A Schur complement for hard-core bosons on a sawtooth ring of four triangles

The bonds ⟨ij⟩ are 1–2, 1–3, 1–7, 1–8, 2–3, 3–4, 3–5, 4–5, 5–6, 5–7, 6–7, 7–8. N bosons, at most one to a site, have H = Σ [V nᵢnⱼ − t(bᵢ†bⱼ + bⱼ†bᵢ)]. Enclose the lowest eigenvalue E₀ for
  (a) N = 6; t = 3; V = 1
  (b) N = 6; t = 2 on 1–3, 1–7, 3–5, 5–7 and 1 elsewhere; V = 4 on 1–3, 1–7, 3–5, 5–7 and 6 elsewhere

Bounds, including intermediate ones, are rounded outwards (lower ones down, upper ones up). Percentages come from the rounded numbers as printed.

(a) No off-diagonal element is positive, so by Perron–Frobenius some ground state is nonnegative and has every symmetry. Up to the site permutations (1 3 5 7)(2 4 6 8) and (1 3)(4 8)(5 7), the amplitudes (with their weights) are ψ₁ on 11111100 (8), ψ₂ on 11111010 (4), ψ₃ on 11110110 (8), ψ₄ on 11110101 (4), ψ₅ on 11101110 (2), ψ₆ on 11011101 (2). The weight w counts the configurations that share an amplitude. H is symmetric for the squared norm Σ wψ², and ⟨H⟩ = Σ wψ(Hψ)/Σ wψ². On the amplitudes, H acts as
  (Hψ)₁ = 4ψ₁ − 3ψ₂ − 3ψ₃ − 3ψ₄
  (Hψ)₂ = −6ψ₁ + 8ψ₂ − 6ψ₃
  (Hψ)₃ = −3ψ₁ − 3ψ₂ + 3ψ₃ − 3ψ₄ − 3ψ₅ − 3ψ₆
  (Hψ)₄ = −6ψ₁ − 6ψ₃ + 5ψ₄ − 6ψ₆
  (Hψ)₅ = −12ψ₃ + 8ψ₅
  (Hψ)₆ = −12ψ₃ − 12ψ₄ + 4ψ₆

Single out ψ₃, which has the lowest diagonal entry. Call its index a, and write Hₐₖ for the coefficient of ψₖ in (Hψ)ₐ. The block Q of the other amplitudes has no positive off-diagonal element. So for any positive vector u, it exceeds the diagonal matrix of the ratios dₖ = (Qu)ₖ/uₖ by a sum of squares. Eliminating those amplitudes then proves H ≥ E, if E is below every dₖ and Σₖ HₐₖHₖₐ/(dₖ − E) ≤ Hₐₐ − E. With u = (1, …, 1) the ratios are −2, 2, −7, 8, −8, and E = −12.47 passes:
  9/(−2 + 12.47) + 18/(2 + 12.47) + 18/(−7 + 12.47) + 36/(8 + 12.47) + 36/(−8 + 12.47) ≤ 15.2066 ≤ 3 + 12.47 = 15.47.

With u = (1, 1, 2, 1, 3) the ratios are −5, 2, −7, 8, −4, and E = −11.13 passes:
  9/(−5 + 11.13) + 18/(2 + 11.13) + 18/(−7 + 11.13) + 36/(8 + 11.13) + 36/(−4 + 11.13) ≤ 14.1284 ≤ 3 + 11.13 = 14.13.

For an upper bound, ψ = (4, 4, 8, 10, 5, 14) has Hψ = (−50, −40, −87, −106, −56, −160) and ⟨H⟩ = (−1600 − 640 − 5568 − 4240 − 560 − 4480)/(128 + 64 + 512 + 400 + 50 + 392) = −8544/773 ≤ −11.0530. Second-order perturbation theory, Hₐₐ − Σₖ HₐₖHₖₐ/(Hₖₖ − Hₐₐ), gives 3 − 9 − 18/5 − 9 − 36/5 − 36 = −61.8, provably too low.

Hence −11.13 ≤ E₀ ≤ −11.0530, a gap of 0.51% of the trial energy's depth below the best unsymmetrized configuration (at 4). Numerically (uncertified) E₀ ≈ −11.0672, so the lower bound has 82% of the slack.

(b) Now
  (Hψ)₁ = 36ψ₁ − ψ₂ − 2ψ₃ − ψ₄
  (Hψ)₂ = −2ψ₁ + 40ψ₂ − 2ψ₃
  (Hψ)₃ = −2ψ₁ − ψ₂ + 30ψ₃ − ψ₄ − ψ₅ − ψ₆
  (Hψ)₄ = −2ψ₁ − 2ψ₃ + 28ψ₄ − 4ψ₆
  (Hψ)₅ = −4ψ₃ + 40ψ₅
  (Hψ)₆ = −4ψ₃ − 8ψ₄ + 24ψ₆

Single out ψ₆. With u = (1, …, 1) the ratios are 32, 36, 25, 24, 36, and E = 18.01 passes:
  4/(25 − 18.01) + 32/(24 − 18.01) ≤ 5.9145 ≤ 24 − 18.01 = 5.99.

With u = (1, 1, 2, 6, 1) the ratios are 25, 34, 25, 27, 32, and E = 19.2 passes:
  4/(25 − 19.2) + 32/(27 − 19.2) ≤ 4.7923 ≤ 24 − 19.2 = 4.8.

For an upper bound, ψ = (1, 0, 3, 10, 1, 19) has Hψ = (20, −8, 58, 196, 28, 364) and ⟨H⟩ = (160 + 1392 + 7840 + 56 + 13832)/(8 + 72 + 400 + 2 + 722) = 5820/301 ≤ 19.3356. Second-order perturbation theory gives 24 − 2/3 − 8 ≈ 15.333, provably too low.

Hence 19.2 ≤ E₀ ≤ 19.3356, a gap of 2.9% of the trial energy's depth below the best unsymmetrized configuration (at 24). Numerically E₀ ≈ 19.3158, so the lower bound has 85% of the slack.